Raising a lower bound with batches of operators: 8 electrons in 8 orbitals of para-benzyne

para-benzyne (C₆H₄, SMILES [c]1cc[c]cc1, with its heavy atoms numbered from the left). It lies in the yz plane. Bond lengths in Å: C2–C3, C5–C6 1.45; C3–C4, C4–C5, C1–C6 1.34. We keep 8 electrons in 8 localized RHF/6-31G* orbitals, and freeze the other 32. Filled in the mean field: 1 = σ(C1–C6), 2 = πx(C3–C4–C5), 3 = πx(C1–C6–C5), 4 = sp(C1) − sp(C4). Empty: 5 = pz(C1) − pz(C4), 6 = πx*(C2–C3–C4), 7 = πx*(C4–C5–C6), 8 = σ*(C1–C6).

Let a_p and b_p remove an up and a down electron from orbital p, and E_pq = a_p†a_q + b_p†b_q. Then H = Σ h_pq E_pq + ½ Σ (pq|rs) (E_pq E_rs − δ_qr E_ps) is defined by these rounded integrals, with h_pq = h_qp and (pq|rs) = (qp|rs) = (rs|pq). Any others are set to zero. That can drop small repulsion integrals, apart from their mean field, which we add to h. With that and the rounding, this H is only a model of the active space. Energies are in millihartree.
h11 = −3587, h22 = −2352, h33 = −2669, h44 = −2418, h55 = −2361, h66 = −1863, h77 = −2151, h88 = −2283, h14 = 83, h15 = 97, h18 = −25, h23 = −46, h26 = −107, h27 = 1, h36 = 126, h37 = −139, h45 = −152, h48 = −73, h58 = −66, h67 = 86
(11|11) = 756, (11|22) = 228, (11|33) = 441, (11|44) = 339, (11|55) = 352, (11|66) = 234, (11|77) = 306, (11|88) = 686, (22|22) = 401, (22|33) = 261, (22|44) = 299, (22|55) = 311, (22|66) = 357, (22|77) = 357, (22|88) = 229, (33|33) = 394, (33|44) = 271, (33|55) = 286, (33|66) = 243, (33|77) = 339, (33|88) = 438, (44|44) = 365, (44|55) = 369, (44|66) = 285, (44|77) = 285, (44|88) = 335, (55|55) = 383, (55|66) = 302, (55|77) = 302, (55|88) = 354, (66|66) = 429, (66|77) = 285, (66|88) = 236, (77|77) = 429, (77|88) = 314, (88|88) = 680
(13|13) = 45, (14|14) = 27, (15|15) = 20, (17|17) = 11, (18|18) = 142, (23|23) = 30, (24|24) = 10, (26|26) = 71, (27|27) = 71, (36|36) = 29, (37|37) = 64, (38|38) = 21, (45|45) = 167, (48|48) = 16, (58|58) = 20, (67|67) = 41
(11|14) = −16, (11|15) = −35, (11|18) = 11, (11|23) = −19, (11|27) = −23, (11|36) = −59, (11|37) = 88, (11|45) = 128, (11|48) = 31, (11|67) = −47, (22|14) = −18, (22|23) = 14, (22|26) = 33, (22|27) = 33, (22|36) = 23, (22|37) = −42, (22|45) = −85, (22|67) = 56, (33|14) = −16, (33|15) = −19, (33|18) = −32, (33|23) = 15, (33|27) = −37, (33|36) = −44, (33|37) = 39, (33|45) = 42, (33|48) = 16, (33|67) = −26, (44|18) = 39, (44|26) = 32, (44|27) = 32, (44|67) = 25, (55|18) = 39, (55|26) = 29, (55|27) = 29, (55|67) = 24, (66|14) = −15, (66|23) = −27, (66|26) = −33, (66|27) = 48, (66|36) = 46, (66|45) = −52, (66|67) = 26, (77|14) = −22, (77|15) = −12, (77|18) = −41, (77|23) = 49, (77|26) = 48, (77|27) = −33, (77|36) = −20, (77|37) = −37, (77|45) = −52, (77|67) = 26, (88|14) = −16, (88|15) = −31, (88|23) = −14, (88|27) = −25, (88|36) = −59, (88|37) = 85, (88|45) = 125, (88|48) = 24, (88|67) = −48
(13|16) = −11, (13|17) = 20, (13|78) = −14, (14|15) = 19, (14|18) = 21, (14|45) = 25, (14|58) = 13, (15|18) = 11, (15|58) = 11, (18|23) = −17, (18|36) = 19, (18|37) = −25, (18|45) = 49, (18|48) = −12, (18|58) = −17, (23|26) = 22, (23|27) = −28, (23|36) = −11, (23|37) = −23, (23|45) = −17, (26|27) = 18, (26|36) = −19, (26|37) = −10, (26|45) = −39, (26|67) = 30, (27|36) = 14, (27|37) = 18, (27|45) = −39, (27|67) = 30, (36|37) = −20, (36|45) = −15, (36|67) = 12, (37|45) = 28, (37|67) = −23, (38|78) = 11, (45|67) = −52, (48|58) = 14

E₀ is the lowest energy of this finite-basis H for 8 electrons with total spin 0. ⟨H⟩ is linear in the moments γ_pq = ⟨E_pq⟩ and Γ(pq|rs) = ⟨E_pq E_rs⟩ − δ_qr γ_ps, the spin-free one- and two-electron reduced density matrices (RDMs). As H is real, we can take the state to be real, with γ_pq = γ_qp and Γ(pq|rs) = Γ(rs|pq) = Γ(qp|sr). Minimizing ⟨H⟩ over all values of the moments that meet a chosen set of necessary conditions is a semidefinite program, and gives a lower bound (the variational 2-RDM method, or bootstrap).

Our operators are the excitations E_pq, the triplet excitations M_pq = √6 b_p†a_q, the singlet pairs S_pq = b_q a_p + b_p a_q, the triplet pairs T_pq = √6 a_q a_p, the hole pairs S† and T†, and c_p = √2 a_p and c†. The square roots only clear fractions. Averaging a state over all directions of its spin leaves γ and Γ unchanged, so we always do so, for trial states too. Then γ and Γ determine the averages of our operators' products.

The N-representability conditions that we impose are:
- Sum rules, two for the number of electrons and one for the total spin: Σ γ_pp = 8, Σ_r Γ(pq|rr) = 7γ_pq and Σ_r Γ(pr|rq) = −2γ_pq.
- Box bounds: 0 ≤ γ_pp ≤ 2, 0 ≤ Γ(pp|qq) ≤ 4, and any other γ is within ±1 and Γ within ±2.
- ⟨A†A⟩ ≥ 0 for each single operator A above.
- The square O†O has ⟨O†O⟩ ≥ 0 for every real combination O of the operators in a chosen basis, so that their moment matrix ⟨A†B⟩ is positive semidefinite. It has a block for each type of operator, and the constant 1 counts as type E. Complete blocks give the P (S, T), Q (S†, T†) and G (E, M) conditions.

This H is small enough to diagonalize, so we do that first. To make a trial state, we take the main kets of the exact lowest state, and optimize and round their amplitudes. This trial state, which we don't normalize, gives an upper bound. In its kets, pq creates the singlet pair a_p†b_q† + a_q†b_p†, and pp creates a_p†b_p†.
ψ = 200|11 22 33 44⟩ − 78|11 22 33 55⟩ − 15|11 22 44 77⟩ − 15|11 33 44 66⟩ − 13|11 33 44 77⟩ − 11|22 33 44 88⟩ − 7|11 22 44 66⟩ + 7|11 22 44 67⟩ − 7|11 23 44 66⟩ + 6|11 22 55 77⟩ + 6|11 23 44 77⟩ + 6|11 33 55 66⟩ + 6|11 33 55 77⟩ − 5|11 22 33 58⟩ − 5|11 22 37 45⟩ + 5|11 27 33 45⟩ + 4|11 26 33 45⟩ − 4|11 27 36 44⟩ − 4|18 22 33 45⟩ + 4|22 33 55 88⟩ − 3|11 22 37 44⟩ + 3|11 22 55 66⟩ − 3|11 22 55 67⟩ + 3|11 23 55 66⟩ − 3|11 33 44 67⟩ − 3|15 22 33 44⟩ + 3|18 22 37 44⟩ + 2|11 22 36 44⟩ + 2|11 22 36 45⟩ − 2|11 22 44 88⟩ − 2|11 23 55 77⟩ + 2|11 27 36 55⟩ + 2|11 33 55 67⟩ + 2|11 44 66 77⟩ − 2|18 22 36 44⟩ − |11 22 45 77⟩ + |11 26 37 44⟩ − |11 26 37 55⟩ − |11 33 45 67⟩ − |14 22 33 88⟩ − |22 33 44 58⟩
Its energy is U ≈ −13114.362, and its correlation energy, counted from its first ket, is 110. The orbitals hold 1.99, 1.97, 1.97, 1.73, 0.27, 0.03, 0.03 and 0.01 electrons. By the gap we mean U minus the lower bound, and by a gain or loss a rise or fall of the lower bound. We also solve with complete blocks beforehand, and use that bound and E₀ to judge our progress and decide when to stop.

We start from the 167 operators that come nearest to annihilating ψ, and add 9 by a quick search that, after each solve, takes the candidate with the highest estimated gain per operator. That gives this basis:
Block E: all but the constant, E11, E22, E33, E42, E43, E44, E51, E52, E53, E55, E61, E62, E63, E64, E65, E71, E72, E73, E74, E75, E82, E83, E84 and E85
Block M: all but M41, M42, M43, M45, M51, M52, M53, M54, M61, M63, M64, M65, M71, M73, M74, M75, M81, M82, M83, M84 and M85
Block S: all but S11, S12, S13, S14, S15, S22, S23, S24, S25, S34, S35, S44 and S55
Block S†: all but S44†, S46†, S47†, S48†, S56†, S57†, S58†, S66†, S67†, S68†, S77† and S78†
Block T: all but T12, T13, T14, T15, T23, T24, T25, T34 and T35
Block T†: all but T46†, T47†, T48†, T56†, T57†, T58†, T67†, T68† and T78†
Block c: c5, c6, c7, c8
Block c†: c1†, c2†, c3†, c4†
The bound is then −13697.

For a large molecule, one solve for each operator is too slow, so here we add batches of up to 8. A candidate is an operator or small group that would give its block a negative eigenvalue at the minimizer, and its square is that of the lowest eigenvector. In each round we shortlist up to 80 candidates, by cheap estimates that use ψ. Choices are made before rounding, and ties or very near ties are broken arbitrarily. Gains, losses and computed bounds follow from the rounded gaps, so a very small gain or loss shows as zero. Moments, matrix entries, weights and other diagnostics are each rounded from unrounded values, so they can disagree in the last digits, or show as zero when small. Numbers are computed in floating point unless they are called proved. Proved bounds are rounded outwards, and the windows between them come from the printed numbers, as do percentages. By the minimizer we mean the optimal moments, taken near their analytic centre if they aren't unique.

If a square averages to −v at the minimizer, forcing it up to zero should raise the bound by about kv²/2, where k is its stiffness. A new operator often gains more than that, since it allows other squares too. One extra solve gives the stiffness of every square: 1/k = gᵀ(∇²Φ)⁻¹g, where g is the gradient of that average with respect to the independent moments, and Φ = −μ Σ log det is the interior-point solver's barrier, summed over the blocks and scalar inequalities, at the central path's point with μ = gap/200.

Candidates can overlap, if they push the minimizer the same way. With C_ij = g_iᵀ(∇²Φ)⁻¹g_j, the overlap of two is C_ij/√(C_ii C_jj), and a batch's joint estimate is the maximum of w·v − wᵀCw/2 over weights w ≥ 0. We fill batches in several ways: by violation per operator, by estimate per operator, by whatever adds most to the joint estimate per operator, and by estimate within each of the two most promising blocks, if that gives a full batch that is new. To offset the factors √6, we divide the violations in blocks M, T and T† by 3 before comparing them. We then solve again for each batch and keep the best. The gains of single candidates and pairs are shown only for comparison, and the pairs are mostly those with the lowest and highest overlaps.

The dual solution is a certificate: it writes ⟨H⟩ as the bound plus nonnegative terms, such as weighted squares. A term's slack is its value in ψ, so the slacks add up to the gap and show where the bound, or ψ, falls short. In a tight certificate, an operator's square can therefore have a large weight only if the operator nearly annihilates ψ. A certificate's split into squares isn't unique, so squares that we quote in different places can come from different splits.

Round 1. The gap is 583.
Slack in each block or other part of the certificate, leaving out any that rounds to zero: box bounds 101, single operators 20, E 126, M 156, S 113, S† 44, T 3, T† 6, c 14.
The off-diagonal moments that lower the minimizer's energy most, relative to ψ, are Γ(22|45) = 2 (0.00 in ψ; coefficient −170 in ⟨H⟩, counting every term with this moment), γ45 = 0.61 (0.00 in ψ; coefficient −304 in ⟨H⟩) and Γ(27|44) = −2 (0.00 in ψ; coefficient 64 in ⟨H⟩).
The candidates in any of the batches:
add | lowest eigenvector of the enlarged matrix | eigenvalue −v | eigenvector's square in ψ | k | kv²/2 | gain
E22 | 0.6 E22 − 0.5 E45 − 0.4 E54 − 0.2 E58 + … | −2.4 | 1.6 | 7.9 | 23 | 34
E33 | 0.7 E33 − 0.4 E58 − 0.3 E18 − 0.3 E66 + … | −1.4 | 1.7 | 54 | 53 | 62
E44 | 0.6 E44 + 0.4 E27 + 0.3 E26 + 0.3 E18 + … | −3.2 | 1.4 | 10 | 51 | 35
E55 | 0.7 E55 − 0.4 E26 − 0.3 E58 − 0.2 E45 + … | −2.3 | 0.35 | 10 | 26 | 65
E62 | 0.6 E62 − 0.5 E37 − 0.3 E45 + 0.3 E26 + … | −0.83 | 0.61 | 120 | 41 | 63
E84 | 0.7 E48 + 0.6 E84 + 0.2 E54 + 0.1 E58 + … | −1.3 | 0.64 | 64 | 54 | 31
M42 | 0.7 M42 − 0.6 M24 − 0.3 M47 − 0.2 M46 + … | −6.7 | 0.43 | 3.8 | 85 | 39
M84 | 0.7 M48 − 0.6 M84 + 0.3 M14 + 0.05 M15 + … | −4.9 | 2.0 | 6.4 | 77 | 27
S11 | 0.7 S77 + 0.6 S11 + 0.1 S58 − 0.1 S27 + … | −2.7 | 1.6 | 8.0 | 29 | 24
S15 | 0.8 S18 − 0.6 S15 − 0.2 S48 − 0.1 S45 + … | −0.46 | 0.090 | 150 | 16 | 42
S22 | 0.6 S66 + 0.6 S22 + 0.4 S77 + 0.2 S33 + … | −1.2 | 1.0 | 60 | 43 | 31
S23 | 0.6 S23 + 0.5 S77 − 0.3 S27 − 0.3 S66 + … | −1.0 | 0.81 | 86 | 43 | 39
S24 | 0.7 S24 + 0.5 S47 + 0.5 S46 − 0.2 S57 + … | −0.79 | 0.78 | 5.8 | 2 | 2
S25 | 0.7 S25 − 0.5 S56 − 0.4 S57 − 0.3 S28 + … | −0.89 | 0.14 | 10 | 4 | 8
S44 | 0.7 S88 + 0.6 S44 − 0.2 S45 + 0.09 S58 + … | −3.4 | 1.4 | 19 | 110 | 32
S55 | 0.7 S55 + 0.5 S88 − 0.4 S45 − 0.3 S58 + … | −2.3 | 0.27 | 15 | 40 | 36
S44† | 0.7 S44† + 0.5 S22† + 0.4 S88† + 0.3 S55† + … | −5.5 | 0.74 | 12 | 182 | 75
S46† | 0.7 S24† + 0.7 S46† − 0.2 S25† − 0.2 S35† + … | −0.59 | 0.13 | 6.3 | 1 | 1
S47† | 0.7 S24† + 0.6 S47† + 0.2 S35† − 0.1 S25† + … | −0.91 | 0.12 | 8.5 | 4 | 3
S48† | 0.6 S48† + 0.6 S14† + 0.5 S45† + 0.3 S15† + … | −0.95 | 0.11 | 16 | 7 | 14
S58† | 0.6 S11† + 0.5 S58† + 0.5 S88† + 0.3 S55† + … | −0.60 | 1.6 | 16 | 3 | 9
S66† | 0.7 S66† + 0.6 S22† − 0.3 S23† + 0.3 S27† + … | −1.1 | 1.4 | 86 | 52 | 42
S67† | 0.6 S67† + 0.5 S22† − 0.4 S37† + 0.3 S36† + … | −0.25 | 0.65 | 85 | 3 | 5
S77† | 0.7 S11† + 0.7 S77† + 0.2 S23† + 0.2 S22† + … | −3.8 | 1.7 | 12 | 87 | 64
T15 | 0.7 T18 − 0.6 T15 + 0.3 T58 − 0.2 T48 + … | −1.4 | 0.24 | 27 | 26 | 65
Some pairs of them:
one | other | overlap | gain from both
E62 | S44† | −0.05 | 144
M84 | S44 | 0.66 | 33
S11 | S77† | 0.75 | 67
S48† | T15 | −0.55 | 76
The batches:
filled by | candidates | sum of estimates | joint estimate | gain
most violated | S44†; S77†; S44; E44; S11; E22; S55; E55 | 548 | 380 | 356
highest estimates | S44†; S44; S77†; M42; M84; S66†; E84; E33 | 700 | 423 | 249
best joint estimate | S44†; S77†; E33; E62; S22; S23; E44; T15 | 526 | 637 | 393
block S only | S44; S22; S23; S55; S11; S15; S25; S24 | 287 | 354 | 225
block S† only | S44†; S77†; S66†; S48†; S47†; S58†; S67†; S46† | 339 | 351 | 225
We keep E33, E44, E62, S22, S23, S44†, S77† and T15. To see why E44 and E33 go together, note that E44|11 22 33 44⟩ = E33|11 22 33 44⟩. So this ket of ψ is annihilated by E44 − E33. Its square averages to 0.56 in ψ, against 3.4 for E44 alone. The new certificate has E33 in the square of E45 − 0.97 E18 + 0.95 E33 − 0.83 E44 + …, with weight 23.

Round 2. The gap is 190.3.
Off the diagonal, the energy is lowered most by Γ(22|45) = 0.83 (0.00 in ψ; coefficient −170 in ⟨H⟩), γ45 = 0.24 (0.00 in ψ; coefficient −304 in ⟨H⟩) and Γ(27|55) = −0.89 (0.00 in ψ; coefficient 58 in ⟨H⟩).
The candidates in any of the batches:
add | eigenvector | −v | in ψ | k | kv²/2 | gain
1 | 0.3 E27 − 0.3 E54 + 0.2 E26 + 0.6 + … | −0.36 | 0.092 | 710 | 46 | 68.3
E11 | 0.5 E11 + 0.4 E27 + 0.3 E26 − 0.3 E44 + … | −0.39 | 0.14 | 170 | 13 | 23.0
E22 | 0.6 E22 − 0.4 E45 − 0.3 E54 − 0.3 E33 + … | −1.0 | 0.12 | 130 | 65 | 75.3
E51 | 0.6 E18 + 0.4 E58 + 0.3 E41 + 0.2 E51 + … | −0.066 | 0.11 | 110 | 0.2 | 4.3
E55 | 0.7 E55 + 0.4 E27 + 0.3 E36 + 0.2 E26 + … | −1.7 | 0.33 | 22 | 32 | 58.5
E63 | 0.6 E27 + 0.5 E18 + 0.5 E63 + 0.2 E36 + … | −0.42 | 0.44 | 58 | 5.1 | 22.4
E72 | 0.6 E36 − 0.5 E45 + 0.4 E72 + 0.2 E76 + … | −0.43 | 0.34 | 37 | 3.4 | 29.1
E73 | 0.7 E18 − 0.4 E73 − 0.3 E37 + 0.3 E26 + … | −0.32 | 0.31 | 270 | 14 | 23.9
E85 | 0.7 E58 + 0.7 E85 + 0.05 E14 + 0.05 E41 + … | −1.3 | 0.13 | 23 | 19 | 13.3
M75 | 0.7 M75 − 0.5 M25 − 0.3 M24 + 0.2 M35 + … | −1.6 | 0.40 | 1.4 | 1.8 | 9.2
M85 | 0.7 M58 − 0.7 M85 + 0.1 M15 + 0.04 M27 + … | −4.2 | 0.40 | 3.4 | 30 | 24.3
S15 | 0.7 S58 + 0.7 S15 − 0.3 S88 + 0.2 S48 + … | −0.41 | 0.12 | 48 | 4.0 | 10.6
S25 | 0.7 S25 + 0.5 S57 + 0.4 S56 + 0.2 S47 + … | −0.51 | 0.12 | 3.0 | 0.4 | 4.3
S55 | 0.7 S55 + 0.7 S88 − 0.1 S45 + 0.06 S77 + … | −2.9 | 0.27 | 8.5 | 36 | 14.7
T25 | 0.7 T25 − 0.5 T56 − 0.5 T57 − 0.05 T47 + … | −1.4 | 0.38 | 8.4 | 8.2 | 12.0
Some pairs of them:
one | other | overlap | gain from both
E51 | S55 | 0.04 | 18.7
E85 | M85 | 0.88 | 27.0
M85 | S55 | 0.92 | 26.7
S25 | T25 | −0.33 | 15.8
The batches:
filled by | candidates | sum of estimates | joint estimate | gain
most violated | S55; E55; M85; E85; E22; M75; S25; T25 | 192.4 | 119 | 121.0
highest estimates | E22; 1; S55; E55; M85; E85; E73; E11 | 255 | 130 | 151.6
best joint estimate | E22; S55; E55; E63; E73; S15; M85; E51 | 186.3 | 145 | 148.9
block E only | E22; 1; E55; E85; E73; E11; E63; E72 | 197.5 | 128 | 168.1
We keep the constant, E11, E22, E55, E63, E72, E73 and E85. The new certificate has E22 in the square of E22 + 0.88 E66 + 0.71 E77 − 3.83 + …, with weight 256.

Round 3. The gap is 22.20.
Terms with most slack, taking at most one from each block: the square of E22 + 0.85 E66 + 0.71 E44 − 3.88 + … with weight 181 has 3.3; the square of S11† + 0.71 S44† − 0.36 S14† + 0.29 S55† + … with weight 44 has 2.5; the square of S88 − 0.16 S67 + 0.11 S45 − 0.11 S18 + … with weight 56 has 1.4.
The candidates in any of the batches:
add | eigenvector | −v | in ψ | k | kv²/2 | gain
E42 | 0.8 E24 − 0.4 E17 + 0.4 E42 + 0.3 E16 + … | −0.041 | 0.048 | 30 | 0.03 | 0.17
E51 | 0.9 E18 − 0.1 E11 + 0.1 E44 + 0.09 E51 + … | −0.013 | 0.012 | 4500 | 0.38 | 1.64
E52 | 0.8 E25 − 0.3 E28 + 0.2 E57 − 0.1 E52 + … | −0.012 | 0.031 | 44 | <0.01 | 0.02
E74 | E47 − 0.2 E74 − 0.09 E78 + 0.09 E87 + … | −0.068 | 0.088 | 13 | 0.03 | 0.06
E75 | 0.7 E57 + 0.7 E75 + 0.04 E17 + … | −0.88 | 0.13 | 0.70 | 0.27 | 0.19
E82 | 0.8 E17 − 0.2 E56 + 0.2 E47 − 0.04 E82 + … | −0.0033 | 0.0066 | 330 | <0.01 | 0.01
E83 | 0.9 E38 − 0.2 E35 + 0.2 E47 + 0.06 E83 + … | −0.0061 | 0.0065 | 99 | <0.01 | 0.07
E84 | 0.9 E48 + 0.2 E45 − 0.2 E18 + 0.1 E84 + … | −0.036 | 0.038 | 910 | 0.59 | 1.78
M73 | 0.5 M36 − 0.5 M26 − 0.5 M37 + 0.1 M73 + … | −0.074 | 0.039 | 16 | 0.04 | 1.64
M74 | 0.9 M47 − 0.3 M35 + 0.2 M74 + 0.2 M25 + … | −0.23 | 0.26 | 1.0 | 0.03 | 0.05
M75 | 0.7 M57 − 0.7 M75 + 0.03 M17 + 0.03 M24 + … | −2.6 | 0.39 | 0.078 | 0.26 | 0.19
S11 | 0.7 S58 + 0.7 S88 + 0.1 S11 + 0.07 S77 + … | −0.037 | 0.016 | 970 | 0.66 | 1.82
S14 | 0.7 S88 − 0.6 S58 − 0.2 S45 − 0.08 S14 + … | −0.010 | 0.022 | 5.9 | <0.01 | 0.20
S15 | 0.9 S77 + 0.3 S15 − 0.3 S18 − 0.2 S88 + … | −0.029 | 0.027 | 35 | 0.01 | 0.10
S24 | 0.7 S56 + 0.7 S57 − 0.2 S47 − 0.1 S24 + … | −0.010 | 0.013 | 1.5 | <0.01 | 0.00
S25 | 0.6 S47 + 0.5 S46 + 0.4 S68 + 0.3 S25 + … | −0.021 | 0.025 | 0.26 | <0.01 | 0.01
S35 | 0.6 S47 + 0.5 S38 + 0.3 S68 − 0.2 S35 + … | −0.012 | 0.021 | 0.43 | <0.01 | 0.03
S44 | 0.8 S77 − 0.5 S88 − 0.2 S44 − 0.2 S58 + … | −0.23 | 0.21 | 5.9 | 0.16 | 1.73
S55 | 0.7 S77 + 0.7 S55 + 0.04 S23 + 0.03 S33 + … | −1.7 | 0.25 | 0.18 | 0.26 | 0.44
S58† | 0.8 S11† + 0.4 S44† + 0.2 S14† + 0.2 S58† + … | −0.065 | 0.053 | 7.0 | 0.01 | 1.73
S66† | 0.8 S22† − 0.5 S23† + 0.1 S33† + 0.1 S66† + … | −0.051 | 0.071 | 19 | 0.02 | 0.41
S67† | 0.9 S33† − 0.2 S22† − 0.2 S67† − 0.09 S23† + … | −0.038 | 0.040 | 22 | 0.02 | 0.35
T58† | 0.9 T18† + 0.4 T15† − 0.2 T45† − 0.03 T58† + … | −0.0038 | 0.0046 | 480 | <0.01 | 0.14
Some pairs of them:
one | other | overlap | gain from both
E75 | M75 | 1.00 | 0.24
E75 | S55 | 1.00 | 0.48
E82 | T58† | −0.54 | 0.15
S25 | S35 | 0.00 | 0.04
The batches:
filled by | candidates | sum of estimates | joint estimate | gain
most violated | S55; E75; M75; S44; M74; E74; S58†; S66† | 1.04 | 0.30 | 5.13
highest estimates | S11; E84; E51; E75; S55; M75; S44; M73 | 2.62 | 1.7 | 8.33
best joint estimate | S11; E84; S55; E51; M73; T58†; E82; S67† | 1.95 | 1.7 | 7.39
block E only | E84; E51; E75; E74; E42; E52; E83; E82 | 1.30 | 1.4 | 3.94
block S only | S11; S55; S44; S15; S14; S24; S25; S35 | 1.09 | 0.92 | 5.55
We keep E51, E75, E84, M73, M75, S11, S44 and S55.

Round 4. The gap is 13.87.
Terms with most slack: the square of E22 + 0.84 E66 + 0.74 E77 − 4.02 + … with weight 204 has 2.8; the square of M26 + 0.89 M66 − 0.86 M36 + 0.85 M27 + … with weight 12 has 0.8.
Off the diagonal, the energy is lowered most by γ15 = −0.047 (−0.025 in ψ; coefficient 194 in ⟨H⟩), Γ(27|45) = 0.14 (0.09 in ψ; coefficient −78 in ⟨H⟩), Γ(26|45) = 0.12 (0.07 in ψ; coefficient −78 in ⟨H⟩) and Γ(26|26) = −0.19 (−0.15 in ψ; coefficient 71 in ⟨H⟩).
The candidates in any of the batches:
add | eigenvector | −v | in ψ | k | kv²/2 | gain
E42 | 0.5 E24 − 0.5 E28 + 0.5 E16 + 0.3 E42 + … | −0.032 | 0.034 | 40 | 0.02 | 0.06
E43 | 0.6 E17 − 0.5 E57 − 0.4 E38 − 0.3 E43 + … | −0.019 | 0.021 | 18 | <0.01 | 0.02
E53 | 0.8 E13 − 0.3 E35 − 0.3 E28 − 0.03 E53 + … | −0.0013 | 0.0084 | 170 | <0.01 | 0.01
M42 | 0.6 M28 − 0.6 M24 + 0.3 M42 − 0.2 M56 + … | −0.078 | 0.095 | 1.5 | <0.01 | 0.05
M45, M54 | 0.7 M45 − 0.5 M26 − 0.4 M27 − 0.3 M54 + … | −0.14 | 0.013 | 0.012 | <0.01 | 0.01
M51 | 0.6 M55 − 0.4 M11 − 0.4 M48 + 0.04 M51 + … | −0.0083 | 0.015 | 290 | 0.01 | 0.23
M52 | 0.6 M35 − 0.5 M25 − 0.4 M47 − 0.09 M52 + … | −0.022 | 0.047 | 3.6 | <0.01 | 0.00
M63 | 0.6 M26 + 0.6 M37 − 0.4 M36 + 0.08 M63 + … | −0.033 | 0.010 | 33 | 0.02 | 0.81
M71 | 0.9 M16 − 0.3 M38 + 0.2 M13 − 0.03 M71 + … | −0.0048 | 0.0094 | 80 | <0.01 | 0.00
M81 | 0.8 M18 − 0.3 M48 + 0.2 M26 − 0.06 M81 + … | −0.018 | 0.013 | 18 | <0.01 | 0.18
M84 | 0.6 M15 − 0.6 M18 − 0.2 M26 − 0.03 M84 + … | −0.0043 | 0.016 | 250 | <0.01 | 0.02
M85 | 0.6 M88 − 0.6 M55 + 0.3 M11 − 0.1 M85 + … | −0.011 | 0.012 | 11 | <0.01 | 0.65
S15 | 0.6 S88 − 0.5 S55 + 0.4 S77 − 0.1 S15 + … | −0.0022 | 0.011 | 85 | <0.01 | 0.06
S46† | 0.7 S12† + 0.4 S25† + 0.3 S34† + 0.3 S46† + … | −0.018 | 0.020 | 0.58 | <0.01 | 0.00
S47† | 0.9 S13† + 0.3 S17† − 0.2 S25† − 0.2 S47† + … | −0.012 | 0.015 | 40 | <0.01 | 0.00
S48† | 0.8 S22† − 0.4 S48† − 0.2 S11† + 0.2 S44† + … | −0.030 | 0.056 | 28 | 0.01 | 0.13
S57† | 0.6 S34† − 0.5 S24† − 0.4 S17† + 0.1 S57† + … | −0.0067 | 0.016 | 1.2 | <0.01 | 0.00
S58† | 0.6 S44† + 0.5 S14† + 0.4 S11† + 0.08 S58† + … | −0.0083 | 0.0054 | 1200 | 0.04 | 0.12
S66† | 0.8 S22† − 0.4 S23† + 0.4 S33† + 0.1 S66† + … | −0.040 | 0.017 | 40 | 0.03 | 0.65
S67† | 0.7 S33† − 0.6 S11† − 0.2 S45† − 0.1 S67† + … | −0.021 | 0.017 | 73 | 0.02 | 0.21
S78† | S13† − 0.1 S16† − 0.1 S35† − 0.05 S78† + … | −0.0043 | 0.0035 | 970 | 0.01 | 0.02
T58† | T18† + 0.1 T15† + 0.08 T45† − 0.03 T58† + … | −0.0035 | 0.0011 | 6400 | 0.04 | 0.14
T68† | 0.8 T34† − 0.4 T13† + 0.3 T12† + 0.008 T68† + … | −0.00033 | 0.015 | 90 | <0.01 | 0.00
Some pairs of them:
one | other | overlap | gain from both
M42 | M45, M54 | 0.76 | 0.07
M42 | S46† | 0.76 | 0.06
M51 | M84 | 0.09 | 0.25
M71 | S67† | −0.71 | 0.21
The batches:
filled by | candidates | sum of estimates | joint estimate | gain
most violated | S66†; E42; S48†; M42; M45, M54; S67†; E43 | 0.08 | 0.08 | 1.07
highest estimates | S58†; T58†; S66†; E42; M63; S67†; S48†; M51 | 0.19 | 0.17 | 2.37
best joint estimate | S58†; T58†; S66†; S15; M63; M81; T68†; E53 | 0.13 | 0.23 | 2.25
block S† only | S58†; S66†; S67†; S48†; S78†; S47†; S46†; S57† | 0.11 | 0.11 | 1.22
block M only | M63; M51; M42; M81; M84; M71; M52; M85 | 0.03 | 0.06 | 1.89
We keep E42, M51, M63, S48†, S58†, S66†, S67† and T58†.

With 32 operators added, the bound is −13125.86 and the gap is 11.50. We stop here, because little is left to gain in this way.

To judge what completing one block would gain, we can add up kv²/2 over the negative eigenvectors that it would have at the last minimizer:
block | lowest eigenvalue | Σ kv²/2 | gain
E | −0.027 | 0.01 | 0.05
M | −0.19 | 0.03 | 0.81
S | −0.023 | 0.02 | 0.18
S† | −0.046 | <0.01 | 0.03
T | −0.0020 | <0.01 | 0.01
T† | −0.0054 | <0.01 | 0.01
Completing every block, which gives all of P, Q and G, would leave a gap of 10.46. Adding the T1 and T2 conditions as well, ⟨O†O + OO†⟩ ≥ 0 for every cubic O, would leave 2.431.

Call an orbital full if it holds over 1.5 electrons in ψ, empty if under 0.5, and otherwise half-full. This is what the bound loses when a whole class of operators is taken out of the basis, leaving aside the constant and any linear operators:
block | takes electrons from | puts them into | operators | loss
E | full | full | 15 | 159.0
E | empty | full | 16 | 934
E | full | empty | 8 | 732
E | empty | empty | 15 | 96.5
M | full | full | 13 | 4.85
M | empty | full | 15 | 3.68
M | full | empty | 5 | 3.46
M | empty | empty | 14 | 5.09
S | full, full | – | 5 | 6.14
S | empty, full | – | 13 | 1.25
S | empty, empty | – | 10 | 7.32
S† | – | full, full | 10 | 7.82
S† | – | empty, full | 14 | 1.98
S† | – | empty, empty | 6 | 6.40
T | empty, full | – | 14 | 1.66
T | empty, empty | – | 6 | 0.01
T† | – | full, full | 6 | 0.01
T† | – | empty, full | 13 | 0.20
T† | – | empty, empty | 1 | 0.07

The sum-of-squares certificate for the conditions that we chose, rounded to rational numbers and verified in exact arithmetic, proves E₀ ≥ −13125.87. These are some of its main squares:
weight | operator | slack
621 | E18 − 0.12 E77 − 0.11 E33 + 0.34 + … | 0.8
273 | E22 + 0.88 E66 + 0.78 E77 − 4.1 + … | 1.9
128 | E26 + 0.47 E27 − 0.2 E36 − 0.15 E54 + … | 0.8
92 | M77 + 0.96 M22 + 0.91 M33 + 0.82 M66 + … | 0.2
84 | E45 + 0.35 E54 + 0.26 E14 − 0.23 E48 + … | 1.2
11 | S44† + 0.4 S55† − 0.22 S15† + 0.2 S45† + … | 0.03
Since E18 puts an electron into the nearly full σ(C1–C6), it nearly annihilates ψ, and its square averages to only 0.011 there.
Since E26 takes an electron from the nearly empty πx*(C2–C3–C4), it nearly annihilates ψ, and its square averages to only 0.019 there.
Note that E45|11 22 33 55⟩ = E54|11 22 33 44⟩. These kets have amplitudes −78 and 200 in ψ, so they cancel in E45 + 0.39 E54. Its square averages to 0.019 in ψ, against 0.28 for E45 alone.

With the trial state, we have proved −13125.87 ≤ E₀ ≤ −13114.36, a window of 11.51, or 10% of ψ's correlation energy. Our earlier diagonalization gave E₀ ≈ −13116.30, so the lower bound is off by 9.57 and the upper by 1.94.